A quantum dot with 37 nuclei, in a field

An electron spin 1/2 has H = 2000 Sᶻ + Σ A S·I (model values, MHz) with 1 × ¹¹⁵In (I = 9/2, A = 30), 6 × ⁷¹Ga (I = 3/2, A = 24), 6 × ⁷⁵As (I = 3/2, A = 20) and 24 × ⁷⁵As (I = 3/2, A = 12). Bound the lowest energy E at M = Sᶻ + Σ Iᶻ = −24, 0 and 18.

Bounds are rounded outwards (lower ones down, upper ones up), and the pieces' minima and the coefficients in Hψ/ψ are rounded down. Gains and percentages come from the printed bounds.

A star of bonds has no sign problem, so by Perron–Frobenius each group's total spin K is maximal in the lowest state, K = (9/2, 9, 9, 36). Give each a piece A S·K + βSᶻ − μm, with m = Sᶻ + Kᶻ. These sum to H − μM if Σβ = 2000 + 3μ, and then E ≥ μM + the sum of their minima. Their lower Breit–Rabi levels are −A/4 − μm − ½√(A²(K+½)² + 2Aβm + β²), or AK/2 ± β/2 − μm in the stretched states m = ±(K+½). With μ = 0, β = (575, 579, 486, 360) gives E ≥ −357.902 − 400.797 − 335.733 − 399.284 = −1493.716 at every M.

Barta's bound is E ≥ min Hψ/ψ for any ψ > 0, with the off-diagonal elements made negative. View a group as 2K qubits with n up, and take ψ = Π zⁿ. To the diagonal energy, flip-flops add −Σ|A|z(2K − n)/2 with the electron up, and −Σ|A|n/(2z) with it down.

M = −24. The basis state Sᶻ = −1/2, Kᶻ = (9/2, 9, −1, −36) gives E ≤ −(2000 + 30×9/2 + 24×9 − 20×1 − 12×36)/2 = −949.5. With μ = −9.4 the minima are:
  A = 30, β = 193, at m = 3: −7.5 + 28.2 − ½√(150² + 34740 + 193²) ≥ −132.996
  A = 24, β = 423.8, at m = 7/2: −6 + 32.9 − ½√(228² + 71198.4 + 423.8²) ≥ −248.232
  A = 20, β = 456, at m = −1/2: −5 − 4.7 − ½√(190² − 9120 + 456²) ≥ −252.041
  A = 12, β = 899, at m = −63/2: −3 − 296.1 − ½√(438² − 679644 + 899²) ≥ −582.120
So E ≥ −132.996 − 248.232 − 252.041 − 582.120 + 225.6 = −989.789. With z = (3.59, 3.59, 2.17, 0.696), Hψ/ψ is at least:
  electron up, Σn = 34: −1432.862 + 68.85n₁ + 55.08n₂ + 31.7n₃ + 10.176n₄, least at (0, 0, 0, 34): −1086.878
  electron down, Σn = 35: −518.5 − 19.179n₁ − 15.343n₂ − 14.609n₃ − 14.621n₄, least at (9, 18, 0, 8): −1084.253
So E ≥ −1086.878 by Barta. Diagonalizing 6715 states certifies [−978.928, −978.927], with ⟨Kᶻ⟩ ≈ (3.05, 3.96, 0.45, −31.00).

M = 0. The basis state Sᶻ = −1/2, Kᶻ = (9/2, 9, 9, −22) gives E ≤ −(2000 + 30×9/2 + 24×9 + 20×9 − 12×22)/2 = −1133.5. With μ = −6.8 the minima are:
  A = 30, β = 131.6, at m = 4: −7.5 + 27.2 − ½√(150² + 31584 + 131.6²) ≥ −113.907
  A = 24, β = 255, at m = 13/2: −6 + 44.2 − ½√(228² + 79560 + 255²) ≥ −183.481
  A = 20, β = 307, at m = 11/2: −5 + 37.4 − ½√(190² + 67540 + 307²) ≥ −190.024
  A = 12, β = 1286, at m = −37/2: −3 − 125.8 − ½√(438² − 570984 + 1286²) ≥ −693.304
So E ≥ −113.907 − 183.481 − 190.024 − 693.304 = −1180.716. With z = (3.5, 3.5, 3.5, 3.5), Hψ/ψ is at least:
  electron up, Σn = 58: −2852 + 67.5n₁ + 54n₂ + 45n₃ + 27n₄, least at (0, 0, 0, 58): −1286
  electron down, Σn = 59: −518.5 − 19.286n₁ − 15.429n₂ − 12.858n₃ − 7.715n₄, least at (9, 18, 18, 14): −1309.25
So E ≥ −1309.25 by Barta. Diagonalizing 7220 states certifies [−1164.912, −1164.911], with ⟨Kᶻ⟩ ≈ (3.85, 7.12, 6.15, −16.64).

M = 18. The basis state Sᶻ = −1/2, Kᶻ = (9/2, 9, 9, −4) gives E ≤ −(2000 + 30×9/2 + 24×9 + 20×9 − 12×4)/2 = −1241.5. With μ = −5.9 the minima are:
  A = 30, β = 154, at m = 4: −7.5 + 23.6 − ½√(150² + 36960 + 154²) ≥ −128.102
  A = 24, β = 204, at m = 17/2: −6 + 50.15 − ½√(228² + 83232 + 204²) ≥ −166.107
  A = 20, β = 232.3, at m = 13/2: −5 + 38.35 − ½√(190² + 60398 + 232.3²) ≥ −160.597
  A = 12, β = 1392, at m = −7/2: −3 − 20.65 − ½√(438² − 116928 + 1392²) ≥ −732.978
So E ≥ −128.102 − 166.107 − 160.597 − 732.978 − 106.2 = −1293.984. With z = (4.3, 4.57, 5.68, 10.1), Hψ/ψ is at least:
  electron up, Σn = 76: −6434.72 + 79.5n₁ + 66.84n₂ + 66.8n₃ + 66.6n₄, least at (0, 0, 4, 72): −1372.32
  electron down, Σn = 77: −518.5 − 18.489n₁ − 14.626n₂ − 11.761n₃ − 6.595n₄, least at (9, 18, 18, 32): −1370.907
So E ≥ −1372.32 by Barta. Diagonalizing 7165 states certifies [−1276.212, −1276.211], with ⟨Kᶻ⟩ ≈ (4.06, 7.80, 7.30, −0.68).

Each bound's distance from the upper end of E's enclosure, relative to that end's gain below the basis state. The last two bounds optimize a log ψ that is quadratic in the n's:
M | gain | pieces | Barta | quadratic, lower | quadratic, upper
−24 | 29.427 | 37% | 367% | −981.40 (8.4%) | −978.915 (0.041%)
0 | 31.411 | 50% | 460% | −1177.33 (40%) | −1164.881 (0.096%)
18 | 34.711 | 51% | 277% | −1287.98 (34%) | −1276.190 (0.060%)